The magnetization curve of the spin-½ Heisenberg four-leg ladder

Each cell n ∈ ℤ has spins aₙ, bₙ, cₙ and dₙ of length ½ (ħ = 1), and

H = H₀ − h Sᶻ_total, with H₀ = Σₙ [aₙ·aₙ₊₁ + bₙ·bₙ₊₁ + cₙ·cₙ₊₁ + dₙ·dₙ₊₁ − 1.5 (aₙ·bₙ + bₙ·cₙ + cₙ·dₙ)].

Bound M, the ground state's Sᶻ per cell, for h ≥ 0.

Bounds on energies, M and h are rounded outwards (lower ones down, upper ones up). Widths come from the printed bounds.

Let e(h) be the ground-state energy per cell. At h = 1.6, the translates of

K = a₁·a₂ + b₁·b₂ + c₁·c₂ + d₁·d₂ − 0.75 a₁·b₁ − 0.75 a₂·b₂ − 0.75 b₁·c₁ − 0.75 b₂·c₂ − 0.75 c₁·d₁ − 0.75 c₂·d₂ − 0.8 aᶻ₁ − 0.8 aᶻ₂ − 0.8 bᶻ₁ − 0.8 bᶻ₂ − 0.8 cᶻ₁ − 0.8 cᶻ₂ − 0.8 dᶻ₁ − 0.8 dᶻ₂

add up to H. The lowest sectors of K begin at −3.433 for total Sᶻ = 0 (70 states), −3.615 for 1 (56), −3.6353 for 2 (28) and −3.525 for 3 (8). So e(1.6) ≥ −3.636.

Below, L ≤ e comes in the same way from clusters of up to eleven spins, with optimized weights. These are separate certificates, which are not printed, and L(1.6) = −3.554 improves on the bound from K. A matrix-product state with ⟨H₀⟩ ≤ ε and magnetization m (both rounded safely) gives e ≤ U = ε − hm, rounded up. Reversing all spins shows that M ≥ 0 for h > 0. A ground state at h is a trial state at h′, so (h′ − h)M ≤ U(h) − L(h′), and the best h′ on each side gives the last column. A cluster certificate proves M = 2 for h > 2.001.

h | ε | m | U | L | proved M
0 | −2.5442 | 0 | −2.5442 | −2.843 | within ±0.56
0.2 | −2.5323 | 0.1166 | −2.5556 | −2.852 | 0 to 0.66
0.4 | −2.4928 | 0.2477 | −2.5918 | −2.88 | 0 to 0.78
0.6 | −2.4214 | 0.3902 | −2.6555 | −2.924 | 0 to 0.89
0.8 | −2.3141 | 0.5431 | −2.7485 | −2.999 | 0 to 1.01
1 | −2.164 | 0.7096 | −2.8736 | −3.103 | 0.03 to 1.14
1.2 | −1.9612 | 0.8936 | −3.0335 | −3.209 | 0.19 to 1.30
1.4 | −1.692 | 1.1004 | −3.2325 | −3.365 | 0.38 to 1.45
1.6 | −1.3385 | 1.3357 | −3.4756 | −3.554 | 0.66 to 1.63
1.8 | −0.8705 | 1.6105 | −3.7694 | −3.809 | 1.07 to 1.78
2 | −0.12499 | 2 | −4.12499 | −4.12501 | 1.57 to 2
2.2 | −0.125 | 2 | −4.525 | −4.525 | 2

The trial magnetization rises at every step of this grid until it saturates.

At h = 1, the rows 0 and 1.6 give (−2.843 + 2.8736)/1 ≤ M ≤ (−2.8736 + 3.554)/0.6. That interval depends on the cluster (a run of sites in the order a₁, b₁, c₁, d₁, a₂, …) as follows.

best of up to three clusters of each length, by the sum of both L | L(0) | L(1.6) | M(1) | width, as a part of saturation | time
a₁…d₂ | −3.434 | −3.636 | 0 to 1.28 | 64% | 0.07 s
a₁…a₃ | −3.202 | −3.605 | 0 to 1.22 | 61% | 0.2 s
a₁…b₃ | −3.023 | −3.582 | 0 to 1.19 | 60% | 0.6 s
first table (up to 11 spins) | −2.843 | −3.554 | 0.03 to 1.14 | 56% | 1 s

The rounded table can't prove an exactly flat plateau, but it limits how wide one can be. A state of magnetization M has ⟨H₀⟩ ≥ L + hM for every row of the first table. To be a ground state it must lie at or below every trial energy, which is possible only between the fields listed here for chosen values of M.

M | ⟨H₀⟩ ≥ | lowest h | highest h
0 | −2.843 | 0 | (−2.164 + 2.843)/0.7096 ≤ 0.96
1 | −1.954 | (−1.954 + 2.3141)/(1 − 0.5431) ≥ 0.78 | (−0.8705 + 1.954)/(1.6105 − 1) ≤ 1.78